CF₃ torsion in trifluoromethyl azide: the A–E splitting

The CF₃ group of trifluoromethyl azide (SMILES [N-]=[N+]=NC(F)(F)F) turns about its C–N bond. In cm⁻¹, on 2π-periodic functions,

H = −0.887 d²/dφ² + V, V = 463(1 − cos 3φ)/2 + 5(1 − cos 6φ)/2.

V was fitted to MP2/def2-TZVP energies along a relaxed scan, and F = 0.887 comes from the reduced moment of inertia; the rounded numbers define H.

H mixes the waves exp(imφ) only within a class of m modulo 3. Let E_A and E_E be the lowest levels for m ≡ 0 and m ≡ 1, and bound δ = E_E − E_A. All claims are about this model, not about experiment.

Bounds, including derived ones, are rounded outwards (lower ones down, upper ones up). Widths, ratios and the difference of two Ritz values come from the printed numbers.

With c = cos 3φ, V = 236.5 − 231.5c − 5c² ≥ 0. The positive function exp(bc) has local energy Hψ/ψ = V + 7.983(bc − b²(1 − c²)). At b = 3.76 that is 123.6395 − 201.4839c + 107.8605c², least at c = 0.934, so by Barta's inequality both levels are at least 29.546.

In plane waves the diagonal is 0.887m² + 234, and m is coupled to m ± 3 by −115.75 and to m ± 6 by −1.25. For E_E keep the 7 waves m = −8, −5, −2, 1, 4, 7, 10, whose diagonal entries are 290.768, 256.175, 237.548, 234.887, 248.192, 277.463, 322.7. The lowest eigenvector of this block is about (0.162, 0.355, 0.517, 0.553, 0.442, 0.262, 0.107), and gives E_E ≤ 32.9.

Since V ≥ 0 and E_E ≤ 32.9, on the omitted waves H − E_E is at least the diagonal matrix 0.887m² − 32.9, which is 74.427 at m = −11, 117.003 at m = 13, 140.952 at m = −14 and 194.172 at m = 16, and larger beyond. Eliminating them (a Schur complement) therefore takes at most Σₘ H_am H_mb/(0.887m² − 32.9) from the block, as a matrix in a and b. The corners lose 115.75²/74.427 + 1.25²/140.952 = 180.03 at m = −8 and 115.75²/117.003 + 1.25²/194.172 = 114.52 at m = 10; the off-diagonal entries beside them lose 1.94 and 1.24, and the diagonal loses 0.0210 at m = −5 and 0.0134 at m = 7. With 11.0 subtracted from its diagonal, the lowered block has the positive pivots 99.74, 106.3, 97.23, 82.77, 71.07, 72.09, 0.56. So E_E ≥ 11.0.

Keeping more waves of least |m| in each class gives (fewer than 3 do not bound δ, and are left out):

waves | E_A | E_E | δ | width/final δ | time
3 | ≤ 73.7 | ≤ 74.5 | no bound | – | 4 ms
5 | [−206, 41] | [−640, 42] | [−681, 248] | 2.4×10¹³ | 20 ms
7 | [21.1, 32.6] | [11.0, 32.9] | [−22, 12] | 8.8×10¹¹ | 30 ms
9 | [30.00, 30.77] | [29.7, 30.9] | [−1.1, 0.9] | 5.2×10¹⁰ | 50 ms
11 | [30.456, 30.505] | [30.443, 30.514] | [−0.07, 0.06] | 3.4×10⁹ | 60 ms
13 | [30.4789, 30.4813] | [30.4783, 30.4820] | [−0.0030, 0.0031] | 1.6×10⁸ | 90 ms
15 | [30.479838, 30.479914] | [30.47981, 30.47996] | [−0.00011, 0.00013] | 6200000 | 100 ms
17 | [30.4798621, 30.4798640] | [30.4798616, 30.4798652] | [−2.4×10⁻⁶, 3.1×10⁻⁶] | 140000 | 200 ms
19 | [30.479862617, 30.479862651] | [30.479862608, 30.479862678] | [−5×10⁻⁸, 7×10⁻⁸] | 3100 | 200 ms
21 | [30.47986262490, 30.47986262535] | [30.47986262482, 30.47986262583] | [−6×10⁻¹⁰, 10×10⁻¹⁰] | 41 | 200 ms
23 | [30.4798626249922, 30.4798626249966] | [30.479862625029, 30.479862625041] | [3.2×10⁻¹¹, 4.9×10⁻¹¹] | 0.44 | 300 ms
25 | [30.479862624992938, 30.479862624992973] | [30.479862625031716, 30.479862625031809] | [3.874×10⁻¹¹, 3.888×10⁻¹¹] | 0.0036 | 300 ms
27 | [30.47986262499294343, 30.47986262499294365] | [30.47986262503173064, 30.47986262503173126] | [3.878699×10⁻¹¹, 3.878783×10⁻¹¹] | 2.2×10⁻⁵ | 400 ms

With 3 waves the omitted floor, 31.932 at |m| = 6, is not above the rounded upper bound 73.7, so E_A has no Schur bound. Barta's bound misses E_A by 0.93, or 2.4×10¹⁰ times δ, and the Schur bound overtakes it with 9 waves. The two levels' brackets separate with 23 waves. The difference of two Ritz values is no bound: with 21 waves it is 4.8×10⁻¹⁰. For trifluoromethyl azide the splitting is 1.1628 to 1.1629 Hz, 4.37×10⁻¹¹ of the free rotor's value 0.887 cm⁻¹.

Changing one thing at a time:

change | waves | E_A | δ | lower end/3.878699×10⁻¹¹
cos 6φ term dropped | 27 | [29.890, 29.891] | [4.59378×10⁻¹¹, 4.59381×10⁻¹¹] | 1.18
coefficient 463 lowered to 390 | 25 | [28.026, 28.027] | [4.117×10⁻¹⁰, 4.118×10⁻¹⁰] | 10.6
coefficient 463 raised to 530 | 29 | [32.571, 32.572] | [5.155×10⁻¹², 5.156×10⁻¹²] | 0.133

Without the term in cos 6φ H is Mathieu's operator with q = 463/7.983 ≈ 57.9982. The deep-well formula 47.898·√(2/π)·q^(3/4)·exp(−4√q) gives 4.732×10⁻¹¹, which is 1.03 times the certified 4.59378×10⁻¹¹.

Gaps and ratios use the printed bounds unless stated. Intermediate decimals and uncertified values are each rounded from full precision. The final splitting is the row with 27 waves.